Raising a lower bound with cutting planes, one fixed square at a time: 6 electrons in 6 orbitals of BeN⁺ at 2.35 Å

BeN⁺, with its nuclei 2.35 Å apart along z. We keep 6 electrons in 6 localized ROHF/cc-pVTZ orbitals of the triplet, and freeze the other 4. Filled in the mean field: 1 = s(N), 2 = σ(Be–N). Half filled: 3 = px(N), 4 = py(N). Empty: 5 = σ*(Be–N), 6 = sp(Be).

Let a_p and b_p remove an up and a down electron from orbital p, and E_pq = a_p†a_q + b_p†b_q. Then H = Σ h_pq E_pq + ½ Σ (pq|rs) (E_pq E_rs − δ_qr E_ps) is defined by these rounded integrals, with h_pq = h_qp and (pq|rs) = (qp|rs) = (rs|pq). Any others are set to zero. That can drop small repulsion integrals, apart from their mean field, which we add to h. With that and the rounding, this H is only a model of the active space. Energies are in millihartree.
h11 = −3855, h22 = −2634, h33 = −3431, h44 = −3431, h55 = −2773, h66 = −1490, h12 = −212, h15 = 38, h16 = −166, h25 = 778, h26 = 193, h56 = 70
(11|11) = 703, (11|22) = 410, (11|33) = 680, (11|44) = 680, (11|55) = 514, (11|66) = 192, (22|22) = 414, (22|33) = 410, (22|44) = 410, (22|55) = 416, (22|66) = 288, (33|33) = 721, (33|44) = 648, (33|55) = 502, (33|66) = 196, (44|44) = 721, (44|55) = 502, (44|66) = 196, (55|55) = 471, (55|66) = 255, (66|66) = 398
(12|12) = 49, (13|13) = 137, (14|14) = 137, (15|15) = 82, (16|16) = 6, (23|23) = 18, (24|24) = 18, (25|25) = 143, (26|26) = 37, (34|34) = 36, (35|35) = 24, (36|36) = 2, (45|45) = 24, (46|46) = 2, (56|56) = 16
(11|15) = 28, (11|16) = 49, (11|25) = −208, (11|26) = −37, (11|56) = −29, (22|12) = 39, (22|15) = −40, (22|16) = 13, (22|25) = −50, (22|26) = −44, (22|56) = −31, (33|12) = 24, (33|15) = −6, (33|16) = 47, (33|25) = −195, (33|26) = −37, (33|56) = −33, (44|12) = 24, (44|15) = −6, (44|16) = 47, (44|25) = −195, (44|26) = −37, (44|56) = −33, (55|12) = 29, (55|15) = −24, (55|16) = 27, (55|25) = −118, (55|26) = −34, (55|56) = −31, (66|12) = 9, (66|15) = −26, (66|16) = −13, (66|25) = 60, (66|26) = 26, (66|56) = 14
(12|15) = −61, (12|25) = −13, (12|26) = −8, (12|56) = −11, (13|23) = 16, (13|35) = −11, (13|36) = 11, (14|24) = 16, (14|45) = −11, (14|46) = 11, (15|16) = 3, (15|25) = −2, (15|26) = 2, (15|56) = 10, (16|25) = −24, (16|26) = −4, (16|56) = −4, (23|35) = −19, (24|45) = −19, (25|26) = 5, (25|56) = 8, (26|56) = 22, (35|36) = −2, (45|46) = −2

E₀ is the lowest energy of this finite-basis H for 6 electrons with total spin 1. ⟨H⟩ is linear in the moments γ_pq = ⟨E_pq⟩ and Γ(pq|rs) = ⟨E_pq E_rs⟩ − δ_qr γ_ps, the spin-free one- and two-electron reduced density matrices (RDMs). As H is real, we can take the state to be real, with γ_pq = γ_qp and Γ(pq|rs) = Γ(rs|pq) = Γ(qp|sr). Minimizing ⟨H⟩ over all values of the moments that meet a chosen set of necessary conditions is a semidefinite program, and gives a lower bound (the variational 2-RDM method, or bootstrap).

Our operators are the excitations E_pq, the triplet excitations M_pq = √6 b_p†a_q, the singlet pairs S_pq = b_q a_p + b_p a_q, the triplet pairs T_pq = √6 a_q a_p, the hole pairs S† and T†, and c_p = √2 a_p and c†. The square roots only clear fractions. Averaging a state over all directions of its spin leaves γ and Γ unchanged, so we always do so, for trial states too. Then γ and Γ determine the averages of our operators' products. Normal ordering gives
⟨M_pq†M_rs⟩ = 3δ_pr γ_qs − Γ(qp|rs) − 2Γ(qs|rp)
⟨T_pq†T_rs⟩ = Γ(pr|qs) − Γ(ps|qr)
For holes, add 2δ_pq w_rs + 2δ_rs w_pq − δ_ps w_rq − δ_rq w_ps to each Γ(pq|rs), where w = δ − γ.

The N-representability conditions that we impose are:
- Sum rules, two for the number of electrons and one for the total spin: Σ γ_pp = 6, Σ_r Γ(pq|rr) = 5γ_pq and Σ Γ(pq|qp) = −10.
- Box bounds: 0 ≤ γ_pp ≤ 2, 0 ≤ Γ(pp|qq) ≤ 4, and any other γ is within ±1 and Γ within ±2.
- ⟨A†A⟩ ≥ 0 for each single operator A above.
- The square O†O has ⟨O†O⟩ ≥ 0 for every real combination O of the operators in a chosen basis, so that their moment matrix ⟨A†B⟩ is positive semidefinite. It has a block for each type of operator, and the constant 1 counts as type E. Complete blocks give the P (S, T), Q (S†, T†) and G (E, M) conditions.

This H is small enough to diagonalize, so we do that first. To make a trial state, we take the main kets of the exact lowest state, and optimize and round their amplitudes. This trial state, which we don't normalize, gives an upper bound. In its kets, pq creates the singlet pair a_p†b_q† + a_q†b_p†, pp creates a_p†b_p†, and a lone p creates a_p†.
ψ = 100|11 22 3 4⟩ − 36|11 55 3 4⟩ − 24|11 36 2 4⟩ − 22|11 23 4 5⟩ + 21|11 45 2 3⟩ − 19|11 56 3 4⟩ − 11|11 34 2 6⟩ + 11|22 36 1 4⟩ − 9|11 66 3 4⟩ − 8|12 55 3 4⟩ + 7|11 35 4 6⟩ + 5|22 34 1 6⟩ + 5|22 35 1 4⟩ − 5|22 55 3 4⟩ − 4|12 56 3 4⟩ − 3|11 25 3 4⟩ + 3|11 34 5 6⟩ − 3|14 22 3 5⟩ − 3|25 36 1 4⟩ − 2|12 66 3 4⟩ − 2|13 55 2 4⟩ − 2|16 24 3 5⟩ − 2|23 46 1 5⟩ + |15 34 2 6⟩ − |22 36 4 5⟩
Its energy is U ≈ −12601.174, and its correlation energy, counted from its first ket, is 82. The orbitals hold 1.96, 1.55, 1.00, 1.00, 0.36 and 0.13 electrons. By the gap we mean U minus the lower bound, and by a gain or loss a rise or fall of the lower bound. We also solve with complete blocks beforehand, and use that bound and E₀ to judge our progress and decide when to stop.

We start with these operators in the basis:
Complete blocks: E, S, S†
The bound is then −12671.9.

Instead of enlarging the basis, we now add cutting planes: single conditions ⟨O†O⟩ ≥ 0, in which O has up to 4 terms with fixed coefficients. The most violated cut on a few operators is the lowest eigenvector of their moment matrix at the minimizer. We also try 1 − θ times that matrix plus θ times the trial state's, which favours an O that nearly annihilates ψ. The eigenvectors are scaled and rounded to integers.

If the square averages to −v at the minimizer and to s in ψ, then moving the minimizer a fraction v/(v + s) of the way to ψ satisfies the cut. So its gain has the ceiling gap × v/(v + s). At each step we search all the operators, in the basis or not, for small sets that give a violated cut, and shortlist up to ten by cheap estimates that use ψ. We make their cuts for θ = 0, 0.5, 0.8 and 0.95, and discard any that the minimizer satisfies. We try the rest by solving again, and keep the best. Those that we show or work through are picked afterwards: the winner, and a random sample that favours cuts from the same set. Choices are made before rounding, and ties or very near ties are broken arbitrarily. Gains, losses and computed bounds follow from the rounded gaps, so a very small gain or loss shows as zero. Moments, matrix entries, weights and other diagnostics are each rounded from unrounded values, so they can disagree in the last digits, or show as zero when small. Numbers are computed in floating point unless they are called proved. Proved bounds are rounded outwards, and the windows between them come from the printed numbers, as do percentages. By the minimizer we mean the optimal moments, taken near their analytic centre if they aren't unique.

Steps 1 to 6, showing only what we keep:
step | gap | θ | O | ⟨O†O⟩ | in ψ | ceiling | gain
1 | 70.7 | 0 | M12 + M22 + M55 − M56 | −6.0 | 0.55 | 65 | 27.8
2 | 42.9 | 0 | 5 T16 − 3 T15 − T12 | −14 | 1.1 | 40 | 9.0
3 | 33.9 | 0.8 | 6 M11 + 2 M21 + M66 | −12 | 1.5 | 30 | 7.7
4 | 26.19 | 0.5 | 6 M56 − 5 M55 − M52 | −16 | 2.2 | 23.0 | 3.32
5 | 22.87 | 0.5 | 2 M15 − 2 M16 − M11 − M22 | −1.4 | 0.44 | 17.4 | 2.14
6 | 20.73 | 0.95 | 14 T56 + 5 T26 − T15 | −12 | 0.5 | 19.9 | 1.18

The dual solution is a certificate: it writes ⟨H⟩ as the bound plus nonnegative terms, such as weighted squares. A term's slack is its value in ψ, so the slacks add up to the gap and show where the bound, or ψ, falls short. In a tight certificate, an operator's square can therefore have a large weight only if the operator nearly annihilates ψ. A certificate's split into squares isn't unique, so squares that we quote in different places can come from different splits.

Step 7. The gap is 19.55. We try 21 cuts, and show 9.
Terms with most slack, taking at most one from each block: the square of E66 + 0.8 E25 + 0.75 E22 − 1.64 + … with weight 144 has 3.0; the square of M11 + 0.33 M21 + 0.17 M66 with weight 62 has 2.6.
The minimizer has Γ(25|52) = −0.03 (−0.13 in ψ; coefficient 143 in ⟨H⟩, counting every term with this moment) and Γ(16|22) = −0.33 (−0.16 in ψ; coefficient 26 in ⟨H⟩). For A = T26, B = T25 and C = T12,
⟨A†A⟩ = Γ(22|66) − Γ(26|62) = 0.1162
⟨A†B⟩ = Γ(22|56) − Γ(25|62) = 0.131, ⟨B†B⟩ = Γ(22|55) − Γ(25|52) = 0.1305
⟨A†C⟩ = Γ(12|26) − Γ(16|22) = 0.487, ⟨B†C⟩ = Γ(12|25) − Γ(15|22) = −0.07, ⟨C†C⟩ = Γ(11|22) − Γ(12|21) = 4.61
In ψ, these entries are 0.1412; 0.1814, 0.297; 0.255, 0.02, 4.53.
θ | O | ⟨O†O⟩ | in ψ | ceiling | gain
0 | 7A − 6B − C | −3.7 | 3.6 | 9.9 | 0.62
0.5 | 10A − 7B − C | −6.4 | 3.0 | 13.3 | 0.69
0.8 | 12A − 8B − C | −8.3 | 3.2 | 14.1 | 0.50
0.95 | 14A − 9B − C | −10 | 3.8 | 14.2 | 0.34
0.8 | 16 M14 + 5 M24 − M64 | −7.1 | 4.4 | 12.1 | 0.30
0.95 | 12 M15 + 7 M56 − 4 M55 + M62 | −7.6 | 4.9 | 11.9 | 0.24
0.95 | 9 T12† − 2 T16† + T25† | −1.6 | 0.42 | 15.5 | 0.11
0.5 | 6 T12† + 2 T25† + T26† | −2.1 | 1.1 | 12.8 | 0.29
0 | 4 T16† + T26† | −0.36 | 0.30 | 10.7 | 0.20
We keep the square of 10 T26 − 7 T25 − T12. Since T26 takes an electron from the nearly empty sp(Be), it nearly annihilates ψ, and its square averages to only 0.14 there.

Step 8. The gap is 18.86. We try 16 cuts, and show 5.
The minimizer has γ55 = 0.32 (0.36 in ψ) and Γ(11|22) = 3.11 (3.04 in ψ). For A = M15, B = M12, C = M25 and D = M33,
⟨A†A⟩ = 3γ55 − 2Γ(11|55) − Γ(15|51) = 0.109
⟨A†B⟩ = 3γ25 − 2Γ(11|25) − Γ(12|51) = −0.081, ⟨B†B⟩ = 3γ22 − 2Γ(11|22) − Γ(12|21) = 0.056
⟨A†C⟩ = −2Γ(12|55) − Γ(15|52) = −0.246, ⟨B†C⟩ = −3Γ(12|52) = 0.062, ⟨C†C⟩ = 3γ55 − 2Γ(22|55) − Γ(25|52) = 0.82
⟨A†D⟩ = −2Γ(13|35) − Γ(15|33) = −0.03, ⟨B†D⟩ = −Γ(12|33) − 2Γ(13|32) = −0.16, ⟨C†D⟩ = −2Γ(23|35) − Γ(25|33) = −0.77, ⟨D†D⟩ = 3γ33 − 3Γ(33|33) = 2.99
In ψ, these entries are 0.067; −0.0304, 0.068; −0.210, 0.063, 0.89; 0.162, −0.02, −0.85, 3.
θ | O | ⟨O†O⟩ | in ψ | ceiling | gain
0 | 6A + 5B + 2C + D | −3.0 | 3.4 | 8.8 | 0.41
0.5 | 10A + 6B + 3C + D | −6.1 | 4.1 | 11.3 | 0.51
0.8 | 18A + 8B + 5C + D | −12 | 6.8 | 12.0 | 0.33
0.8 | 16 M14 + 5 M24 − M64 | −6.3 | 4.4 | 11.1 | 0.29
0.5 | 3 T12† − 2 T16† + T25† | −0.61 | 0.33 | 12.2 | 0.48
We keep the square of 10 M15 + 6 M12 + 3 M25 + M33. To see why M15 and M25 go together, note that M15|12 55 3 4⟩ = −M25|11 55 3 4⟩. These kets have amplitudes −8 and −36 in ψ, so they cancel in M15 + 0.22 M25. Its square averages to 0.018 in ψ, against 0.067 for M15 alone.

Step 9. The gap is 18.35. We try 22 cuts, and show 8.
Slack in each block or other part of the certificate, leaving out any that rounds to zero: E 5.5, cuts 6.1, S 2.3, S† 4.5.
The minimizer has Γ(15|56) = −0.034 (−0.003 in ψ; coefficient 20 in ⟨H⟩) and Γ(55|55) = 0.24 (0.19 in ψ). For A = M16, B = M55, C = M26 and D = M66,
⟨A†A⟩ = 3γ66 − 2Γ(11|66) − Γ(16|61) = 0.0410
⟨A†B⟩ = −2Γ(15|56) − Γ(16|55) = 0.102, ⟨B†B⟩ = 3γ55 − 3Γ(55|55) = 0.28
⟨A†C⟩ = −2Γ(12|66) − Γ(16|62) = −0.0899, ⟨B†C⟩ = −2Γ(25|56) − Γ(26|55) = 0.034, ⟨C†C⟩ = 3γ66 − 2Γ(22|66) − Γ(26|62) = 0.239
⟨A†D⟩ = −3Γ(16|66) = −0.013, ⟨B†D⟩ = −Γ(55|66) − 2Γ(56|65) = −0.224, ⟨C†D⟩ = −3Γ(26|66) = 0.08, ⟨D†D⟩ = 3γ66 − 3Γ(66|66) = 0.36
In ψ, these entries are 0.0305; 0.0278, 0.53; −0.0743, 0.009, 0.241; −0.0094, −0.118, 0.047, 0.353.
θ | O | ⟨O†O⟩ | in ψ | ceiling | gain
0 | 5A − 3B + 2C − 2D | −2.4 | 3.9 | 7.0 | 0.26
0.5 | 7A + 3C − 2B − D | −2.6 | 1.5 | 11.6 | 0.57
0.8 | 14A + 5C − 2B − D | −4.8 | 1.7 | 13.6 | 0.28
0.95 | 15A + 5C − B − D | −1.9 | 1.3 | 10.9 | 0.04
0 | 9 M14 + 4 M24 − M64 | −3.2 | 4.7 | 7.4 | 0.28
0.8 | 13 M15 + 6 M25 + M44 − M52 | −1.9 | 3.6 | 6.3 | 0.03
0 | 2 T12† − T16† + T25† | −0.25 | 0.33 | 7.9 | 0.28
0.8 | 3 T15† + T25† | −0.032 | 0.13 | 3.6 | 0.01
We keep the square of 7 M16 + 3 M26 − 2 M55 − M66. Since M16 puts an electron into the nearly full s(N), it nearly annihilates ψ, and its square averages to only 0.030 there.

Step 10. The gap is 17.78. We try 17 cuts, and show 7.
The minimizer has Γ(22|22) = 1.49 (1.35 in ψ) and Γ(11|22) = 3.10 (3.04 in ψ). For A = M12, B = M22 and C = M55,
⟨A†A⟩ = 3γ22 − 2Γ(11|22) − Γ(12|21) = 0.105
⟨A†B⟩ = −3Γ(12|22) = −0.216, ⟨B†B⟩ = 3γ22 − 3Γ(22|22) = 0.34
⟨A†C⟩ = −Γ(12|55) − 2Γ(15|52) = −0.06, ⟨B†C⟩ = −Γ(22|55) − 2Γ(25|52) = −0.03, ⟨C†C⟩ = 3γ55 − 3Γ(55|55) = 0.34
In ψ, these entries are 0.068; −0.162, 0.60; −0.044, 0.10, 0.53.
θ | O | ⟨O†O⟩ | in ψ | ceiling | gain
0 | 5A + 3B + C | −1.2 | 2.9 | 5.2 | 0.22
0.5 | 7A + 3B + C | −1.5 | 2.4 | 6.8 | 0.17
0.8 | 3A + B | −0.011 | 0.24 | 0.78 | 0.00
0.8 | 16 M15 + 7 M25 + M33 − M52 | −0.23 | 5.0 | 0.78 | 0.00
0 | 5 M15 + 4 M25 + M44 − M52 | −2.2 | 2.8 | 7.8 | 0.28
0.95 | 3 T15† + T25† | −0.025 | 0.13 | 2.87 | 0.00
0.5 | 19 T15† + 8 T25† + T56† | −13 | 10 | 10.0 | 0.82
We keep the square of 19 T15† + 8 T25† + T56†.

Step 11. The gap is 16.96. We try 14 cuts, and show 6.
The minimizer has γ55 = 0.32 (0.36 in ψ) and Γ(25|25) = −0.58 (−0.47 in ψ; coefficient 143 in ⟨H⟩). For A = M15, B = M25, C = M52 and D = M44,
⟨A†A⟩ = 3γ55 − 2Γ(11|55) − Γ(15|51) = 0.11865
⟨A†B⟩ = −2Γ(12|55) − Γ(15|52) = −0.2475, ⟨B†B⟩ = 3γ55 − 2Γ(22|55) − Γ(25|52) = 0.813
⟨A†C⟩ = −3Γ(15|25) = −0.330, ⟨B†C⟩ = −3Γ(25|25) = 1.726, ⟨C†C⟩ = 3γ22 − 2Γ(22|55) − Γ(25|52) = 4.71
⟨A†D⟩ = −2Γ(14|45) − Γ(15|44) = −0.0322, ⟨B†D⟩ = −2Γ(24|45) − Γ(25|44) = −0.760, ⟨C†D⟩ = −2Γ(24|45) − Γ(25|44) = −0.76, ⟨D†D⟩ = 3γ44 − 3Γ(44|44) = 2.97
In ψ, these entries are 0.0670; −0.2101, 0.888; −0.275, 1.416, 4.44; 0.145, −0.826, −0.83, 3.
θ | O | ⟨O†O⟩ | in ψ | ceiling | gain
0 | 11A + 11B − 3C + 2D | −11 | 21 | 5.8 | 0.19
0.5 | 8A + 5B + D − C | −2.8 | 3.1 | 8.0 | 0.18
0.8 | 14A + 6B + D − C | −1.4 | 3.8 | 4.6 | 0.01
0 | 3 M15 − 3 M55 + 3 M56 − 2 M22 | −1.0 | 3.6 | 3.7 | 0.13
0.5 | 5 M46 − 3 M45 − M42 | −0.68 | 0.63 | 8.8 | 0.02
0.5 | 11 T26 − 9 T25 − T12 | −1.7 | 4.5 | 4.7 | 0.19
We keep the square of 11 M15 + 11 M25 − 3 M52 + 2 M44. Note that M25|11 55 3 4⟩ = −M52|11 22 3 4⟩. These kets have amplitudes −36 and 100 in ψ, so they cancel in M25 − 0.36 M52. Its square averages to 0.44 in ψ, against 0.89 for M25 alone.

Step 12. The gap is 16.77. We try 14 cuts, and show 7.
The minimizer has Γ(11|55) = 0.58 (0.69 in ψ) and Γ(15|51) = −0.29 (−0.35 in ψ; coefficient 82 in ⟨H⟩). For A = T15†, B = T26† and C = T56†,
⟨A†A⟩ = 6 − 3γ11 − 3γ55 + Γ(11|55) − Γ(15|51) = 0.086
⟨A†B⟩ = Γ(12|56) − Γ(16|52) = 0.215, ⟨B†B⟩ = 6 − 3γ22 − 3γ66 + Γ(22|66) − Γ(26|62) = 0.90
⟨A†C⟩ = 3γ16 + Γ(15|56) − Γ(16|55) = −0.464, ⟨B†C⟩ = −3γ25 + Γ(25|66) − Γ(26|65) = 0.19, ⟨C†C⟩ = 6 − 3γ55 − 3γ66 + Γ(55|66) − Γ(56|65) = 4.63
In ψ, these entries are 0.074; 0.138, 1.11; −0.254, 0.21, 4.54.
θ | O | ⟨O†O⟩ | in ψ | ceiling | gain
0 | 8A − 2B + C | −1.3 | 4.4 | 3.8 | 0.05
0.5 | 10A − 2B + C | −1.8 | 4.9 | 4.5 | 0.04
0.8 | 11A − 2B + C | −1.8 | 5.4 | 4.2 | 0.03
0.95 | 12A − 2B + C | −1.6 | 6.1 | 3.5 | 0.02
0.95 | 2 M12 + 2 M15 − M11 | −0.15 | 0.32 | 5.4 | 0.05
0 | 3 M12 − 2 M11 + 2 M15 − M66 | −0.88 | 0.88 | 8.4 | 0.27
0 | 4 T16† − 3 T12† − 2 T25† | −0.73 | 1.6 | 5.3 | 0.12
We keep the square of 3 M12 − 2 M11 + 2 M15 − M66.

Step 13. The gap is 16.50. We try 15 cuts, and show 6.
The minimizer has Γ(25|66) = −0.072 (−0.049 in ψ; coefficient 120 in ⟨H⟩) and Γ(25|52) = −0.01 (−0.13 in ψ; coefficient 143 in ⟨H⟩). For A = T56, B = T26, C = T25 and D = T16,
⟨A†A⟩ = Γ(55|66) − Γ(56|65) = 0.0222
⟨A†B⟩ = Γ(25|66) − Γ(26|65) = −0.0497, ⟨B†B⟩ = Γ(22|66) − Γ(26|62) = 0.166
⟨A†C⟩ = Γ(25|56) − Γ(26|55) = −0.021, ⟨B†C⟩ = Γ(22|56) − Γ(25|62) = 0.124, ⟨C†C⟩ = Γ(22|55) − Γ(25|52) = 0.105
⟨A†D⟩ = Γ(15|66) − Γ(16|65) = −0.001, ⟨B†D⟩ = Γ(12|66) − Γ(16|62) = 0.152, ⟨C†D⟩ = Γ(12|65) − Γ(15|62) = 0.108, ⟨D†D⟩ = Γ(11|66) − Γ(16|61) = 0.30
In ψ, these entries are 0.0142; −0.0349, 0.1412; −0.0456, 0.181, 0.297; −0.004, 0.102, 0.085, 0.34.
θ | O | ⟨O†O⟩ | in ψ | ceiling | gain
0 | 8A + 7B − 4C − 2D | −1.2 | 1.4 | 7.6 | 0.08
0.5 | 5A + 3B − D − C | −0.26 | 0.18 | 9.8 | 0.12
0.8 | 7A + 4B − D − C | −0.32 | 0.24 | 9.4 | 0.08
0.95 | 8A + 4B − D − C | −0.34 | 0.27 | 9.2 | 0.07
0 | 3 M15 + 3 M56 − 2 M22 − 2 M55 | −0.62 | 2.3 | 3.5 | 0.04
0.95 | 20 T14† + 6 T24† + T46† | −4.5 | 5.9 | 7.1 | 0.00
We keep the square of 5 T56 + 3 T26 − T16 − T25.

Step 14. The gap is 16.38. We try 10 cuts, and show 6.
The minimizer has Γ(25|52) = −0.01 (−0.13 in ψ; coefficient 143 in ⟨H⟩) and Γ(22|55) = 0.08 (0.17 in ψ). For A = T25, B = T26 and C = T12,
⟨A†A⟩ = Γ(22|55) − Γ(25|52) = 0.086
⟨A†B⟩ = Γ(22|56) − Γ(25|62) = 0.118, ⟨B†B⟩ = Γ(22|66) − Γ(26|62) = 0.1645
⟨A†C⟩ = Γ(12|25) − Γ(15|22) = −0.02, ⟨B†C⟩ = Γ(12|26) − Γ(16|22) = 0.427, ⟨C†C⟩ = Γ(11|22) − Γ(12|21) = 4.65
In ψ, these entries are 0.297; 0.181, 0.141; 0.02, 0.26, 4.53.
θ | O | ⟨O†O⟩ | in ψ | ceiling | gain
0 | 11A − 9B + C | −3.1 | 12 | 3.4 | 0.03
0.5 | 12B − 10A − C | −2.0 | 5.3 | 4.5 | 0.08
0 | 5 M15 + 5 M56 − 4 M55 − 3 M22 | −1.9 | 6.4 | 3.7 | 0.06
0.5 | 9 T12† − 3 T16† + 2 T25† | −0.26 | 1.1 | 3.1 | 0.00
0 | 7 T12† + 4 T25† − 2 T16† + T26† | −1.0 | 5.2 | 2.64 | 0.01
0.5 | 23 T12† + 5 T25† + 2 T26† | −0.62 | 5.3 | 1.72 | 0.00
We keep the square of 12 T26 − 10 T25 − T12.

With 14 cuts, the bound is −12617.47 and the gap is 16.30. We stop here, because our limited search finds no candidate that gains much, though a wider one might. These are the cuts' weights in the final certificate, and what each is now worth:
step | gain when added | weight now | loss if removed now
1 | 27.8 | 0 | 0.00
2 | 9.0 | 0 | 0.00
3 | 7.7 | 0.65 | 2.99
4 | 3.32 | 0.24 | 0.29
5 | 2.14 | 0.86 | 0.17
6 | 1.18 | 0 | 0.00
7 | 0.69 | 0.11 | 0.05
8 | 0.51 | 0.15 | 0.51
9 | 0.57 | 0.20 | 0.19
10 | 0.82 | 0.13 | 1.09
11 | 0.19 | 0.039 | 0.36
12 | 0.27 | 0.53 | 0.21
13 | 0.12 | 0.87 | 0.13
14 | 0.08 | 0.074 | 0.08
Putting the cuts' terms into the basis instead (23 more operators), so that the solver can choose the coefficients, leaves a gap of 12.28.

For comparison, we can always take the most violated cut that we find, with θ = 0. To offset the factors √6, we divide the violations in blocks M, T and T† by 3 before comparing them. That gives these cuts and gaps: M12 + M22 + M55 − M56 → 42.9; 2 M66 + M11 − M26 − M65 → 34.6; 3 M11 + M21 → 27.92; 4 M55 − 4 M56 + M52 → 24.87; 3 M12 − 2 M11 + 2 M15 − M66 → 23.61; 5 M16 − 3 M12 − 3 M15 − M33 → 22.31; 9 M16 + 4 M26 − 3 M55 − M44 → 21.74; 4 M36 − 3 M35 − M32 → 21.57; 7 M56 − 4 M55 + 3 M15 − M52 → 21.03; 5 T56 + 3 T26 − T15 → 20.30. After as many cuts, the search above had 16.96.

Completing every block, which gives all of P, Q and G, would leave a gap of 11.10. Adding the T1 and T2 conditions as well, ⟨O†O + OO†⟩ ≥ 0 for every cubic O, would leave 2.517.

The sum-of-squares certificate for the conditions that we chose, rounded to rational numbers and verified in exact arithmetic, proves E₀ ≥ −12617.48.

With the trial state, we have proved −12617.48 ≤ E₀ ≤ −12601.17, a window of 16.31, or 20% of ψ's correlation energy. Our earlier diagonalization gave E₀ ≈ −12602.67, so the lower bound is off by 14.81 and the upper by 1.50.